Five particles on a line with contact forces, of masses 1, 1, 1, 1 and 1

In the 1D continuum (ħ = 1), five particles with masses 1, 1, 1, 1 and 1 have
H = p₁²/2 + p₂²/2 + p₃²/2 + p₄²/2 + p₅²/2 − 2δ(x₁₂) − 4δ(x₁₃) − 4δ(x₁₄) + δ(x₁₅) − 4δ(x₂₃) − 4δ(x₂₄) + δ(x₂₅) − 4δ(x₃₄) − 4δ(x₃₅) − 4δ(x₄₅).
E is the bottom of the spectrum at zero total momentum, with no exchange symmetry imposed. Here xᵢⱼ = xᵢ − xⱼ.

Final and intermediate bounds are rounded outwards (lower ones down, upper ones up). Percentage gaps come from the printed bounds.

1. Pairs. If the momentum k is conjugate to a separation x, the lowest level of ak² − gδ(x) is −g²/(4a). A sum of such terms is at least the sum of their minima, and repulsions can be dropped. If each particle splits its kinetic energy equally among its attractive pairs, they get a = 1/3, 7/24, 7/24, 7/24, 7/24, 1/4, 3/8, 3/8, and E ≥ −(4/(1/3) + 4·16/(7/24) + 16/(1/4) + 2·16/(3/8))/4 = −1999/21 ≥ −95.20.

2. Local energy. The kinks of ψ = exp(−(1/2)(2|x₁₂| + 4|x₁₃| + 4|x₁₄| − |x₁₅| + 4|x₂₃| + 4|x₂₄| − |x₂₅| + 4|x₃₄| + 4|x₃₅| + 4|x₄₅|)) cancel every δ. With the particles in a given order, ψ decays along each gap at a rate that sums the coefficients across it. Let Q = Σ (change of rate at a particle)²/(its mass). With rates in units of 1/2, Hψ/ψ = −(1/8)Q. Up to symmetry, with relative multiplicities marked ×, the orders are
12345 (×2): rates 9, 14, 14, 6; Q = 9² + 5² + 8² + 6² = 206
12354 (×2): rates 9, 14, 14, 16; Q = 9² + 5² + 2² + 16² = 366
12534 (×2): rates 9, 14, 24, 16; Q = 9² + 5² + 10² + 8² + 16² = 526
13245 (×2): rates 9, 17, 14, 6; Q = 9² + 8² + 3² + 8² + 6² = 254
13254 (×2): rates 9, 17, 14, 16; Q = 9² + 8² + 3² + 2² + 16² = 414
13425 (×2): rates 9, 17, 17, 6; Q = 9² + 8² + 11² + 6² = 302
13452 (×2): rates 9, 17, 17, 9; Q = 9² + 8² + 8² + 9² = 290
13524 (×2): rates 9, 17, 17, 16; Q = 9² + 8² + 1² + 16² = 402
13542: rates 9, 17, 17, 9; Q = 9² + 8² + 8² + 9² = 290
15234 (×2): rates 9, 17, 24, 16; Q = 9² + 8² + 7² + 8² + 16² = 514
15324 (×2): rates 9, 17, 17, 16; Q = 9² + 8² + 1² + 16² = 402
31245 (×2): rates 16, 17, 14, 6; Q = 16² + 1² + 3² + 8² + 6² = 366
31254 (×2): rates 16, 17, 14, 16; Q = 16² + 1² + 3² + 2² + 16² = 526
31425 (×2): rates 16, 17, 17, 6; Q = 16² + 1² + 11² + 6² = 414
31524: rates 16, 17, 17, 16; Q = 16² + 1² + 1² + 16² = 514
34125 (×2): rates 16, 24, 17, 6; Q = 16² + 8² + 7² + 11² + 6² = 526
By Barta's inequality a worst order, 12534, gives E ≥ −(1/8)·526 = −65.75.

3. The same ψ as a trial state. An order's weight is its relative multiplicity (1 unless marked) over the product of its rates:
Σ weights = 2/10584 + 2/28224 + 2/48384 + 2/12852 + 2/34272 + 2/15606 + 2/23409 + 2/41616 + 1/23409 + 2/58752 + 2/41616 + 2/22848 + 2/60928 + 2/27744 + 1/73984 + 2/39168 ≤ 0.0011587,
Σ weights·Q = 412/10584 + 732/28224 + 1052/48384 + 508/12852 + 828/34272 + 604/15606 + 580/23409 + 804/41616 + 290/23409 + 1028/58752 + 804/41616 + 732/22848 + 1052/60928 + 828/27744 + 514/73984 + 1052/39168 ≥ 0.39525,
so E ≤ −(1/8)·0.39525/0.0011587 ≤ −42.63.

Result: −65.75 ≤ E ≤ −42.63. Relative to the trial state's total binding, 42.63, the gaps are 123% (equal shares) and 54.2% (local energy). Orders equivalent to 12534 hold 3.6% of ψ², and those equivalent to 12345, with the largest weight, hold 16.3%.

The same argument bounds each pair of fragments. Their largest Q (0 for one without attraction) add up to one of these values, each shown for one split:
2345 and 1: 7² + 9² + 4² + 12² = 290
1245 and 3: 5² + 1² + 6² + 12² = 206
1234 and 5: 10² + 6² + 4² + 12² = 296
345 and 12: 8² + 8² + 2² + 2² = 136
245 and 13: 3² + 5² + 8² + 4² + 4² = 130
234 and 15: 8² + 8² = 128
125 and 34: 1² + 3² + 2² + 4² + 4² = 46
So the break-up threshold is at least −(1/8)·296 = −37, and the cluster is bound by at least 5.63.

Second case. Five particles with masses 1, 1, 1, 1 and 1 have
H = p₁²/2 + p₂²/2 + p₃²/2 + p₄²/2 + p₅²/2 − δ(x₁₂) − 2δ(x₁₃) − 2δ(x₁₄) − 4δ(x₁₅) − 2δ(x₂₃) − 2δ(x₂₄) − 4δ(x₂₅) − 2δ(x₃₄) − 4δ(x₃₅) − 4δ(x₄₅).

1. Pairs. If each particle splits its kinetic energy equally among its pairs, they get a = 1/4, 1/4, 1/4, 1/4, 1/4, 1/4, 1/4, 1/4, 1/4, 1/4, and E ≥ −(1/(1/4) + 5·4/(1/4) + 4·16/(1/4))/4 = −85.

2. Local energy. The kinks of ψ = exp(−(1/2)(|x₁₂| + 2|x₁₃| + 2|x₁₄| + 4|x₁₅| + 2|x₂₃| + 2|x₂₄| + 4|x₂₅| + 2|x₃₄| + 4|x₃₅| + 4|x₄₅|)) cancel every δ. With rates in units of 1/2, Hψ/ψ = −(1/8)Q. Up to symmetry, with relative multiplicities marked ×, the orders are
12345 (×2): rates 9, 16, 18, 16; Q = 9² + 7² + 2² + 2² + 16² = 394
12354 (×2): rates 9, 16, 18, 10; Q = 9² + 7² + 2² + 8² + 10² = 298
12534 (×2): rates 9, 16, 16, 10; Q = 9² + 7² + 6² + 10² = 266
13245 (×2): rates 9, 15, 18, 16; Q = 9² + 6² + 3² + 2² + 16² = 386
13254 (×2): rates 9, 15, 18, 10; Q = 9² + 6² + 3² + 8² + 10² = 290
13425 (×2): rates 9, 15, 17, 16; Q = 9² + 6² + 2² + 1² + 16² = 378
13452 (×2): rates 9, 15, 17, 9; Q = 9² + 6² + 2² + 8² + 9² = 266
13524 (×2): rates 9, 15, 15, 10; Q = 9² + 6² + 5² + 10² = 242
13542: rates 9, 15, 15, 9; Q = 9² + 6² + 6² + 9² = 234
15234 (×2): rates 9, 17, 16, 10; Q = 9² + 8² + 1² + 6² + 10² = 282
15324 (×2): rates 9, 17, 15, 10; Q = 9² + 8² + 2² + 5² + 10² = 274
31245 (×2): rates 10, 15, 18, 16; Q = 10² + 5² + 3² + 2² + 16² = 394
31254 (×2): rates 10, 15, 18, 10; Q = 10² + 5² + 3² + 8² + 10² = 298
31425 (×2): rates 10, 15, 17, 16; Q = 10² + 5² + 2² + 1² + 16² = 386
31524: rates 10, 15, 15, 10; Q = 10² + 5² + 5² + 10² = 250
34125 (×2): rates 10, 16, 17, 16; Q = 10² + 6² + 1² + 1² + 16² = 394
By Barta's inequality a worst order, 12345, gives E ≥ −(1/8)·394 = −49.25.

3. The same ψ as a trial state.
Σ weights = 2/41472 + 2/25920 + 2/23040 + 2/38880 + 2/24300 + 2/36720 + 2/20655 + 2/20250 + 1/18225 + 2/24480 + 2/22950 + 2/43200 + 2/27000 + 2/40800 + 1/22500 + 2/43520 ≤ 0.0010796,
Σ weights·Q = 788/41472 + 596/25920 + 532/23040 + 772/38880 + 580/24300 + 756/36720 + 532/20655 + 484/20250 + 234/18225 + 564/24480 + 548/22950 + 788/43200 + 596/27000 + 772/40800 + 250/22500 + 788/43520 ≥ 0.32726,
so E ≤ −(1/8)·0.32726/0.0010796 ≤ −37.89.

Result: −49.25 ≤ E ≤ −37.89. Relative to the trial state's total binding, 37.89, the gaps are 124% (equal shares) and 30.0% (local energy). Orders equivalent to 12345 hold 4.5% of ψ², and those equivalent to 13524, with the largest weight, hold 9.1%.

The same argument bounds each pair of fragments. Their largest Q add up to one of these values, each shown for one split:
2345 and 1: 8² + 4² + 12² = 224
1245 and 3: 7² + 5² + 12² = 218
1234 and 5: 5² + 3² + 2² + 6² = 74
345 and 12: 6² + 2² + 8² + 1² + 1² = 106
245 and 13: 6² + 2² + 8² + 2² + 2² = 112
234 and 15: 4² + 4² + 4² + 4² = 64
124 and 35: 3² + 1² + 4² + 4² + 4² = 58
So the break-up threshold is at least −(1/8)·224 = −28, and the cluster is bound by at least 9.89.

Third case. Five particles with masses 1, 1, 1, 1 and 1 have
H = p₁²/2 + p₂²/2 + p₃²/2 + p₄²/2 + p₅²/2 − 4δ(x₁₂) − 4δ(x₁₃) − 4δ(x₁₄) − δ(x₁₅) − 4δ(x₂₃) − 4δ(x₂₄) − δ(x₂₅) − δ(x₃₄) − 6δ(x₃₅) − 6δ(x₄₅).

1. Pairs. If each particle splits its kinetic energy equally among its pairs, they get a = 1/4, 1/4, 1/4, 1/4, 1/4, 1/4, 1/4, 1/4, 1/4, 1/4, and E ≥ −(5·16/(1/4) + 3/(1/4) + 2·36/(1/4))/4 = −155.

2. Local energy. The kinks of ψ = exp(−(1/2)(4|x₁₂| + 4|x₁₃| + 4|x₁₄| + |x₁₅| + 4|x₂₃| + 4|x₂₄| + |x₂₅| + |x₃₄| + 6|x₃₅| + 6|x₄₅|)) cancel every δ. With rates in units of 1/2, Hψ/ψ = −(1/8)Q. Up to symmetry, with relative multiplicities marked ×, the orders are
12345 (×2): rates 13, 18, 17, 14; Q = 13² + 5² + 1² + 3² + 14² = 400
12354 (×2): rates 13, 18, 17, 15; Q = 13² + 5² + 1² + 2² + 15² = 424
12534 (×2): rates 13, 18, 28, 15; Q = 13² + 5² + 10² + 13² + 15² = 688
13245 (×2): rates 13, 20, 17, 14; Q = 13² + 7² + 3² + 3² + 14² = 432
13254 (×2): rates 13, 20, 17, 15; Q = 13² + 7² + 3² + 2² + 15² = 456
13425 (×2): rates 13, 20, 25, 14; Q = 13² + 7² + 5² + 11² + 14² = 560
13452 (×2): rates 13, 20, 25, 13; Q = 13² + 7² + 5² + 12² + 13² = 556
13524 (×2): rates 13, 20, 20, 15; Q = 13² + 7² + 5² + 15² = 468
13542: rates 13, 20, 20, 13; Q = 13² + 7² + 7² + 13² = 436
15234 (×2): rates 13, 25, 28, 15; Q = 13² + 12² + 3² + 13² + 15² = 716
15324 (×2): rates 13, 25, 20, 15; Q = 13² + 12² + 5² + 5² + 15² = 588
31245 (×2): rates 15, 20, 17, 14; Q = 15² + 5² + 3² + 3² + 14² = 464
31254 (×2): rates 15, 20, 17, 15; Q = 15² + 5² + 3² + 2² + 15² = 488
31425 (×2): rates 15, 20, 25, 14; Q = 15² + 5² + 5² + 11² + 14² = 592
31524: rates 15, 20, 20, 15; Q = 15² + 5² + 5² + 15² = 500
34125 (×2): rates 15, 28, 25, 14; Q = 15² + 13² + 3² + 11² + 14² = 720
By Barta's inequality the worst order, 34125, gives E ≥ −(1/8)·720 = −90.

3. The same ψ as a trial state.
Σ weights = 2/55692 + 2/59670 + 2/98280 + 2/61880 + 2/66300 + 2/91000 + 2/84500 + 2/78000 + 1/67600 + 2/136500 + 2/97500 + 2/71400 + 2/76500 + 2/105000 + 1/90000 + 2/147000 ≤ 0.00037144,
Σ weights·Q = 800/55692 + 848/59670 + 1376/98280 + 864/61880 + 912/66300 + 1120/91000 + 1112/84500 + 936/78000 + 436/67600 + 1432/136500 + 1176/97500 + 928/71400 + 976/76500 + 1184/105000 + 500/90000 + 1440/147000 ≥ 0.18914,
so E ≤ −(1/8)·0.18914/0.00037144 ≤ −63.65.

Result: −90 ≤ E ≤ −63.65. Relative to the trial state's total binding, 63.65, the gaps are 144% (equal shares) and 41.4% (local energy). Orders equivalent to 34125 hold 3.7% of ψ², and those equivalent to 12345, with the largest weight, hold 9.7%.

The same argument bounds each pair of fragments. Their largest Q add up to one of these values, each shown for one split:
2345 and 1: 11² + 9² + 7² + 13² = 420
1245 and 3: 9² + 6² + 1² + 14² = 314
1234 and 5: 12² + 4² + 7² + 9² = 290
345 and 12: 7² + 5² + 12² + 4² + 4² = 250
245 and 13: 10² + 3² + 7² + 4² + 4² = 190
234 and 15: 8² + 3² + 5² + 1² + 1² = 100
125 and 34: 5² + 5² + 1² + 1² = 52
124 and 35: 8² + 8² + 6² + 6² = 200
So the break-up threshold is at least −(1/8)·420 = −52.5, and the cluster is bound by at least 11.15.